Confining the equilibrium size of ¹Σ⁺ in two electrons on charges 3/2, 1/2 and 1/2 (line)

Two electrons move in the continuum around fixed point charges: X(1), X(2) and X(3) lie on a line in that order, with spacing R. In atomic units Ĥ = h₁ + h₂ + 1/r₁₂ + C/R, with h = −∇²/2 − (3/2)/r_X(1) − (1/2)/r_X(2) − (1/2)/r_X(3). Here C/R is the centres' exact repulsion, so C is (1/4)/1 + (3/4)/1 + (3/4)/2 = 1.375. The point group is C∞v, of whose rotations about the z axis only multiples of 45° are used to sort the states. E(R) is the lowest level in ¹Σ⁺ (totally symmetric). Where is its minimum, with the shape held fixed?

Bounds are rounded outwards (lower ones down, upper ones up), and each chord's constant term comes from its rounded slope. Gaps and the percentage come from the printed numbers, and the gaps are rounded up.

At each size, h is replaced by certified lower bounds on its levels, and 1/r₁₂ by the smaller (Q r₁₂ Q)⁻¹ on a set Q of orbital pairs. That is Bazley's lower bound on E, and it also gives a ρ below the next level. A normalized ψ of K correlated Gaussians gives the upper bound λ, with residual r = (Ĥ − λ)ψ. For a shift c that makes Ĥ + c positive, (Ĥ − E)(Ĥ − ρ)/(Ĥ + c) ≥ 0. This weighted form of Temple's inequality puts E within the gap μ(ρ + c)/(ρ − λ) of λ, for a certified μ ≥ ⟨r|(Ĥ + c)⁻¹|r⟩, rounded up far enough to cover the rounding of λ. An uncertified scan with a small basis locates the well and guides the choice of sizes. At R = 1.54, where ρ = −1.145 and c = 5.908:

K | λ | weighted gap
8 | −1.563 | 0.0200·4.763/0.418 ≤ 0.228
16 | −1.5717 | 0.00475·4.763/0.4267 ≤ 0.0531
32 | −1.57350 | 0.000761·4.763/0.42850 ≤ 0.00846
64 | −1.573794 | 8.55×10⁻⁵·4.763/0.428794 ≤ 0.000950
128 | −1.5738234 | 6.69×10⁻⁶·4.763/0.4288234 ≤ 0.0000744
256 | −1.57382559 | 6.18×10⁻⁷·4.763/0.42882559 ≤ 0.00000687

The well's lowest upper bound is U = −1.57382559, at R = 1.54. Other sizes, each with its own c, can do with fewer Gaussians where they lie well above that:

R | Bazley | ρ | K | λ | weighted gap | best lower bound L | seconds
0.55 | −1.0676 | −0.085 | 8 | −1.019 | 0.0220·5.815/0.934 ≤ 0.137 | −1.0676 | 4.0
1 | −1.5505 | −0.866 | 32 | −1.51385 | 0.000789·4.959/0.64785 ≤ 0.00604 | −1.51989 | 4.6
1.27 | −1.6031 | −1.044 | 64 | −1.564301 | 8.33×10⁻⁵·4.874/0.520301 ≤ 0.000781 | −1.565082 | 6.1
1.4 | −1.6038 | −1.096 | 128 | −1.5717584 | 6.76×10⁻⁶·4.722/0.4757584 ≤ 0.0000671 | −1.5718255 | 11
1.47 | −1.6053 | −1.122 | 256 | −1.57338154 | 6.97×10⁻⁷·4.743/0.45138154 ≤ 0.00000733 | −1.57338887 | 29
1.502 | −1.6054 | −1.133 | 256 | −1.57371229 | 6.62×10⁻⁷·4.752/0.44071229 ≤ 0.00000714 | −1.57371943 | 29
1.518 | −1.6053 | −1.138 | 256 | −1.57379472 | 7.30×10⁻⁷·4.757/0.43579472 ≤ 0.00000797 | −1.57380269 | 32
1.525 | −1.6055 | −1.140 | 256 | −1.57381460 | 6.86×10⁻⁷·4.759/0.43381460 ≤ 0.00000753 | −1.57382213 | 31
1.54 | −1.6055 | −1.145 | 256 | −1.57382559 | 6.18×10⁻⁷·4.763/0.42882559 ≤ 0.00000687 | −1.57383246 | 33
1.549 | −1.6054 | −1.147 | 256 | −1.57381227 | 5.67×10⁻⁷·4.766/0.42681227 ≤ 0.00000634 | −1.57381861 | 34
1.559 | −1.6053 | −1.151 | 256 | −1.57378071 | 6.57×10⁻⁷·4.768/0.42278071 ≤ 0.00000741 | −1.57378812 | 28
1.58 | −1.6101 | −1.159 | 256 | −1.57365993 | 6.67×10⁻⁷·4.771/0.41465993 ≤ 0.00000768 | −1.57366761 | 31
1.62 | −1.6100 | −1.170 | 128 | −1.5732415 | 5.87×10⁻⁶·4.782/0.4032415 ≤ 0.0000697 | −1.5733112 | 11
1.7 | −1.6085 | −1.190 | 128 | −1.5717971 | 6.52×10⁻⁶·4.802/0.3817971 ≤ 0.0000821 | −1.5718792 | 9.4
1.85 | −1.6034 | −1.220 | 128 | −1.5675541 | 5.96×10⁻⁶·4.637/0.3475541 ≤ 0.0000796 | −1.5676337 | 9.1
2.15 | −1.5937 | −1.263 | 64 | −1.55626 | 6.47×10⁻⁵·4.698/0.29326 ≤ 0.00104 | −1.55730 | 5.0
2.7 | −1.5749 | −1.304 | 64 | −1.53537 | 5.00×10⁻⁵·4.787/0.23137 ≤ 0.00104 | −1.53641 | 5.1
3.7 | −1.5518 | −1.326 | 64 | −1.509393 | 2.80×10⁻⁵·4.903/0.183393 ≤ 0.000749 | −1.510142 | 5.8
5.5 | −1.5205 | −1.318 | 32 | −1.49002 | 0.000126·5.032/0.17202 ≤ 0.00369 | −1.49371 | 4.2
8.5 | −1.5138 | −1.298 | 32 | −1.48025 | 4.49×10⁻⁵·5.141/0.18225 ≤ 0.00127 | −1.48152 | 4.1

Scaling lengths by R turns R²Ĥ into a kinetic energy plus R times a fixed potential, so R²E is concave and lies above its chords. Between sizes a and b, R²(E − U) is therefore at least its own chord less |U|(R − a)(b − R). Give each size with L > U the reach w = R√((L − U)/|U|), rounded down. By Cauchy–Schwarz, E stays above U between two sizes whose reaches add up to more than the step between them:

R | L − U | w | w + next w, against the step
0.55 | 0.50622559 | 0.311 | 0.496 > 0.45
1 | 0.05393559 | 0.185 | 0.2796 > 0.27
1.27 | 0.00874359 | 0.0946 | 0.1445 > 0.13
1.4 | 0.00200009 | 0.0499 | 0.0743 > 0.07
1.47 | 0.00043672 | 0.0244 | 0.0367 > 0.032
1.502 | 0.00010616 | 0.0123 | 0.01809 > 0.016
1.518 | 0.00002290 | 0.00579 | 0.00805 > 0.007
1.525 | 0.00000346 | 0.00226 | —
1.54 | −0.00000687 | no reach | —
1.549 | 0.00000698 | 0.00326 | 0.01086 > 0.01
1.559 | 0.00003747 | 0.0076 | 0.0234 > 0.021
1.58 | 0.00015798 | 0.0158 | 0.045 > 0.04
1.62 | 0.00051439 | 0.0292 | 0.0889 > 0.08
1.7 | 0.00194639 | 0.0597 | 0.1757 > 0.15
1.85 | 0.00619189 | 0.116 | 0.336 > 0.3
2.15 | 0.01652559 | 0.22 | 0.636 > 0.55
2.7 | 0.03741559 | 0.416 | 1.16 > 1
3.7 | 0.06368359 | 0.744 | 1.984 > 1.8
5.5 | 0.08011559 | 1.24 | 3.29 > 3
8.5 | 0.09230559 | 2.05 | —

For small R, uniting the centres and dropping the electrons' repulsion (1s², charge 5/2) gives E ≥ −6.25 + 1.375/R, which is at least 0.62 up to R = 0.2. Its reach there is 0.236, and 0.547 > 0.35 joins it to R = 0.55. Over R ≤ 8.5, then, E is lowest between R = 1.525 and 1.549 (±0.78%), which proves a local minimum. The chords there, rounded down to R²E ≥ 3.69861198 − 4.82539808R and 3.74862807 − 4.85787606R, keep E above −1.5738652 and −1.5738398, so that minimum is in [−1.5738652, −1.57382559]. Reaching R = 8.5 from there costs at least 0.09230559. Bazley's bounds alone first exceed U at R = 1 and 3.7, going outwards.